Lower bounds from spin-reflection positivity for a Möbius ladder with 5 rungs in the attractive Hubbard model

The 10 sites have one orbital each, and the 15 bonds are 1–2–…–10, 1–6, 1–10, 2–7, 3–8, 4–9 and 5–10. The Hamiltonian is H = −t Σ hᵢⱼ + U Σ nᵢ↑nᵢ↓, where hᵢⱼ = Σσ (c†ᵢσ cⱼσ + h.c.) hops along a bond. Here t = 1 and U = −8, so energies are in units of t.

E(N) is the lowest energy of this finite lattice model with N electrons. We certify E(8) and its even neighbours.

Bounds are rounded outwards (lower ones down, upper ones up), unless marked ≈. Differences and percentages come from the printed numbers, and errors marked < are rounded up.

Every multiplet of 8 electrons has a state with four of each spin. Its amplitudes form a 210×210 matrix W, indexed by the up and down occupations a and b. H acts as L(W) = TW + WT + D∘W, where T is the one-body operator for four spinless fermions, ∘ multiplies entries and D(a, b) = −8a·b. So D is minus a Gram matrix.

Replacing a Hermitian W by |W| can't raise that term and changes no other, so some lowest state has W₀ ⪰ 0 (Lieb). If W ≻ 0 and L(W) ⪰ eW, then E(8) tr(W₀W) = tr(W₀L(W)) ≥ e tr(W₀W). This matrix form of Barta's bound needs only 210×210 factorizations for 44,100 amplitudes. The one-electron levels are ±3, ±1.618 (twice) and ±0.618 (twice). W = 1 has L(W) = 2T − 32, so the lowest four give e ≈ 2×(−6.854) − 32 = −45.708. The best determinant found gives −34.91431 and a converged Lanczos vector −36.10051. Errors below are measured from the latter, as shares of the correlation energy between the two, 1.18620.

The matrix exp(−βT) is a number-projected BCS state, and multiplying its entries by exp(−gD), a Gutzwiller factor, keeps it positive. With tr W² = 1 and δ = 10⁻⁷ added to the diagonal, the largest e and the Rayleigh quotient bracket E(8) (a dash is below −100):

β | g = 0 | g = 0.05 | g = 0.1 | g = 0.2 | g = 0.3
0.1 | [−41.1, −34.5] | [−42.5, −33.8] | [−43.4, −33.3] | [−44.7, −32.6] | [−45.3, −32.2]
0.2 | [−37.9, −35.61] | [−39.8, −35.0] | [−41.4, −34.3] | [−43.6, −33.1] | [−44.7, −32.5]
0.3 | [−49, −35.65] | [−37.8, −35.67] | [−39.8, −35.0] | [−42.6, −33.6] | [−44.2, −32.7]
0.5 | [–, −34.2] | [−43.8, −35.78] | [−37.4, −35.81] | [−41.0, −34.3] | [−43.3, −33.2]
1 | [–, −30.5] | [−65, −34.0] | [−42.4, −35.68] | [−39.2, −35.20] | [−41.9, −33.7]
2 | [–, −28.0] | [−82, −32.1] | [−53, −34.5] | [−42.3, −35.27] | [−42.5, −33.9]

The best lower bound here, at β = 0.5 and g = 0.1, errs by 110%, and the best upper bound, at the same point, by 24%. Lanczos vectors grown from W = 1 needn't be positive, so δ is tuned for their lower bounds.

steps | least eigenvalue of W | δ | E(8) ≥ | error | E(8) ≤ | error
4 | 0.002 | 0.03 | −37.79 | 142% | −35.800 | 25%
8 | 0.002 | 0.01 | −37.10 | 84% | −36.066 | 2.9%
12 | 0.004 | 0.003 | −36.62 | 44% | −36.0987 | 0.15%
16 | 0.007 | 3×10⁻⁴ | −36.186 | 7.2% | −36.10040 | 0.0093%
24 | 0.006 | 3×10⁻⁵ | −36.1069 | 0.54% | −36.10051 | <0.0009%

After 73 Lanczos steps, W's eigenvalues begin 0.309, 0.309, 0.232, 0.232 and 0.229. With δ = 10⁻⁷ it proves −36.10053 ≤ E(8) ≤ −36.10051, in 0.1 s. Other sectors go the same way.

N | size of W | free electrons | E(N) ≥ | E(N) ≤ | E(N) − E(N − 2)
2 | 10 | −6.000 | −9.5250 | −9.5249 | –
4 | 45 | −9.236 | −18.7294 | −18.7293 | [−9.2045, −9.2043]
6 | 120 | −12.472 | −27.5740 | −27.5739 | [−8.8447, −8.8445]
8 | 210 | −13.708 | −36.1006 | −36.1005 | [−8.5267, −8.5265]
10 | 252 | −14.944 | −44.3757 | −44.3756 | [−8.2752, −8.2750]
12 | 210 | −13.708 | −52.1006 | −52.1005 | [−7.7250, −7.7248]

So at N = 8 the next pair costs 0.2513 to 0.2517 more than the last, against 0.000 for free electrons.